Envelope bounds from Coulomb and oscillator tangents

(a) A particle in three dimensions has H = −∇² + V with V = 4√r − 2/√r (ħ²/2m = 1). E(n, ℓ) is the level with n radial nodes and angular momentum ℓ. Enclose E(0, 1), E(0, 2) and E(1, 2).
(b) As in (a), with V = 4√r − 8/√r.

Bounds are rounded outwards (lower ones down, upper ones up). Percentage gaps come from the rounded numbers as printed.

(a) Here V′ = 2/√r + 1/r^(3/2), and
  (r²V′)′ = 3√r + 1/(2√r) ≥ 0
  (V′/r)′ = −3/r^(5/2) − 5/(2r^(7/2)) ≤ 0
So V is convex in −1/r and concave in r². It lies above each tangent A − Z/r, with levels A − Z²/(2n + 2ℓ + 2)², and below each tangent B + ω²r², with levels B + ω(4n + 2ℓ + 3).

E(0, 1). The best Coulomb contact solves r³V′ = 8, near r = 1.56. At r = 25/16, Z = r²V′ = 165/32 and A = V + rV′ = 67/10, so E ≥ 67/10 − (165/128)² > 5.03. For the oscillator r³V′ = 25/2 near 1.90. At r = 16/9, ω² = V′/(2r) = 1107/2048 and B = V − rV′/2 = 17/8, so E ≤ 17/8 + 5√(1107/2048) = 17/8 + 15√246/64 < 5.81.

E(0, 2). The best Coulomb contact solves r³V′ = 18, near r = 2.22. At r = 9/4, Z = r²V′ = 33/4 and A = V + rV′ = 25/3, so E ≥ 25/3 − (11/8)² = 1237/192 > 6.44. For the oscillator r³V′ = 49/2 near 2.54. At r = 25/9, ω² = V′/(2r) = 1593/6250 and B = V − rV′/2 = 7/2, so E ≤ 7/2 + 7√(1593/6250) < 7.04.

E(1, 2). The best Coulomb contact solves r³V′ = 32, near r = 2.84. At r = 25/9, Z = r²V′ = 295/27 and A = V + rV′ = 47/5, so E ≥ 47/5 − (295/216)² > 7.53. For the oscillator r³V′ = 121/2 near 3.72. At r = 4, ω² = V′/(2r) = 9/64 and B = V − rV′/2 = 19/4, so E ≤ 19/4 + 11√(9/64) = 71/8 < 8.88.

The bounds, and their gap as a share of the state's kinetic energy, are
level | lower | upper | numerical (uncertified) | kinetic energy (uncertified) | gap
E(0, 1) | 5.03 | 5.81 | 5.445 | 1.72 | 45%
E(0, 2) | 6.44 | 7.04 | 6.758 | 1.88 | 32%
E(1, 2) | 7.53 | 8.88 | 8.323 | 2.13 | 63%

(b) Here V′ = 2/√r + 4/r^(3/2), and
  (r²V′)′ = 3√r + 2/√r ≥ 0
  (V′/r)′ = −3/r^(5/2) − 10/r^(7/2) ≤ 0
So V is convex in −1/r and concave in r².

E(0, 1). The best Coulomb contact solves r³V′ = 8, near r = 1.17. At r = 121/100, Z = r²V′ = 3531/500 and A = V + rV′ = 163/55, so E ≥ 163/55 − (3531/2000)² > −0.16. For the oscillator r³V′ = 25/2 near 1.48. At r = 25/16, ω² = V′/(2r) = 3648/3125 and B = V − rV′/2 = −17/4, so E ≤ −17/4 + 5√(3648/3125) = 8√285/25 − 17/4 < 1.16.

E(0, 2). The best Coulomb contact solves r³V′ = 18, near r = 1.78. At r = 16/9, Z = r²V′ = 272/27 and A = V + rV′ = 5, so E ≥ 5 − (136/81)² = 14309/6561 > 2.18. For the oscillator r³V′ = 49/2 near 2.08. At r = 9/4, ω² = V′/(2r) = 136/243 and B = V − rV′/2 = −13/6, so E ≤ −13/6 + 7√(136/243) = 14√102/27 − 13/6 < 3.08.

E(1, 2). The best Coulomb contact solves r³V′ = 32, near r = 2.37. At r = 9/4, Z = r²V′ = 51/4 and A = V + rV′ = 19/3, so E ≥ 19/3 − (51/32)² = 11653/3072 > 3.79. For the oscillator r³V′ = 121/2 near 3.22. At r = 49/16, ω² = V′/(2r) = 5184/16807 and B = V − rV′/2 = −13/28, so E ≤ −13/28 + 11√(5184/16807) < 5.65.

The bounds, and their gap as a share of the state's kinetic energy, are
level | lower | upper | numerical (uncertified) | kinetic energy (uncertified) | gap
E(0, 1) | −0.16 | 1.16 | 0.383 | 2.96 | 45%
E(0, 2) | 2.18 | 3.08 | 2.559 | 2.87 | 31%
E(1, 2) | 3.79 | 5.65 | 4.714 | 2.95 | 63%